A strict-correlation bound on the ground state of five electrons hopping on 9 sites of a simple cubic lattice

A finite lattice model has five spin-polarized electrons, at most one per site. The sites are A (1,0,0), B (1,1,0), C (1,0,1), D (0,1,1), E (1,1,1), F (2,1,1), G (1,2,1), H (1,0,2), J (2,0,2). The Coulomb pair energy 120/r is rounded to w = 120, 85, 69, 60, 54, 49 at squared distances r² = 1, 2, 3, 4, 5, 6. A trap 36r² around E gives the rounded site energies v = A 72, B 36, C 36, D 36, E 0, F 36, G 36, H 72, J 108. With n_i counting the particles on site i, the Hamiltonian is Ĥ = T + Σ v_i n_i + W, where W is the total repulsion and T hops with amplitude −t = −20 along the bonds AB, AC, BE, CE, CH, DE, EF, EG, HJ. E₀ is its lowest eigenvalue.

Bounds are rounded outwards (lower ones down, upper ones up). Gaps come from the printed numbers.

The pair energies are
    B   C  D   E   F   G   H   J
A 120 120 69  85  69  54  60  54
B      85 85 120  85  85  54  49
C         85 120  85  60 120  85
D            120  60  85  69  49
E                120 120  85  69
F                     85  69  85
G                         54  49
H                            120

Upper bounds. Without hopping, the best configuration (list of occupied sites) is ADFGH, with repulsion 69 + 69 + 54 + 60 + 60 + 85 + 69 + 85 + 69 + 54 = 674 and site energy 252, so E₀ ≤ 926. A trial vector from diagonalizing 126 states gives E₀ ≤ 880.27, with ⟨n⟩ = A 0.70, B 0.24, C 0.11, D 0.97, E 0.11, F 0.96, G 0.97, H 0.70, J 0.25 (rounding makes them total 5.01). Gaps are relative to the 45.73 that hopping gains.

Lower bounds. For any potential u, Ĥ = (T + Σ (v_i + u_i) n_i) + (W − Σ u_i n_i). The first part describes free fermions, and is at least the sum of its lowest filled levels, which are rounded down here. The second is classical, and is at least its minimum over the 126 configurations.
1. Take u = 0. The filled levels sum to −31.59 + 21.54 + 31.96 + 36.00 + 36.00 = 93.91. The classical minimum is 659, at ADFGJ. So E₀ ≥ 752.91 (gap 279%).
2. Take u = −v, which leaves bare hopping. The filled levels sum to −50.65 − 26.95 − 17.59 + 0.00 + 0.00 = −95.19. The classical minimum is 674 + 252 = 926, at ADFGH. So E₀ ≥ 830.81 (gap 108%).
3. Take the mean field of the trial occupations, Σ_{j≠i} w_ij ⟨n_j⟩, rounded and shifted: u = (0, 111, 153, 0, 234, 9, 0, 1, 35). The filled levels sum to 31.19 + 36.00 + 43.60 + 61.16 + 67.32 = 239.27. The classical minimum is 842 − 533 = 309, at BCEGJ. So E₀ ≥ 548.27 (gap 726%).
4. Maximize over u, which is Kohn–Sham theory with the strictly correlated functional, and round: u = (21, 78, 88, 57, 182, 83, 57, 19, 0). The filled levels sum to 65.66 + 77.82 + 84.93 + 93.00 + 114.17 = 435.58. The classical minimum is 780 − 343 = 437, at ADEFJ (tied with ADEGJ, ADFGH, BCDFG, BCDGJ, BCEGJ and BDFGH). So E₀ ≥ 872.58 (gap 17%).

Before u is rounded, mixtures of the free ground states and of the classical minima share one density, A 0.71, B 0.29, C 0.19, D 0.96, E 0.16, F 0.79, G 0.96, H 0.68, J 0.25 (uncertified; rounding makes them total 4.99). The gap of 7.69 has two sources: the trial vector lies 2.56 above step 4's sum of levels and 5.13 above its classical minimum. Eight of the vector's likeliest configurations are
configuration | repulsion W | Σu | W − Σu above its minimum | probability
ADFGH | 674 | 237 | 0 | 0.441
BDFGH | 731 | 294 | 0 | 0.149
ADFGJ | 659 | 218 | 4 | 0.146
BDFGJ | 717 | 275 | 5 | 0.045
CDFGH | 772 | 304 | 31 | 0.033
ACDFG | 772 | 306 | 29 | 0.028
CDFGJ | 728 | 285 | 6 | 0.021
ADEGH | 801 | 336 | 28 | 0.019

Changing the hopping, with u optimized anew and each gap relative to that hopping's gain:
t | E₀ ≥, with u = 0 | E₀ ≥, best u | E₀ ≤ | gap
2 | 802.2 | 925.099 | 925.365 | 42%
8 | 791.7 | 913.63 | 916.61 | 32%
20 | 752.9 | 872.58 | 880.27 | 17%
80 | 490.5 | 604.01 | 618.07 | 4.6%
200 | −74.6 | 37.26 | 53.47 | 1.9%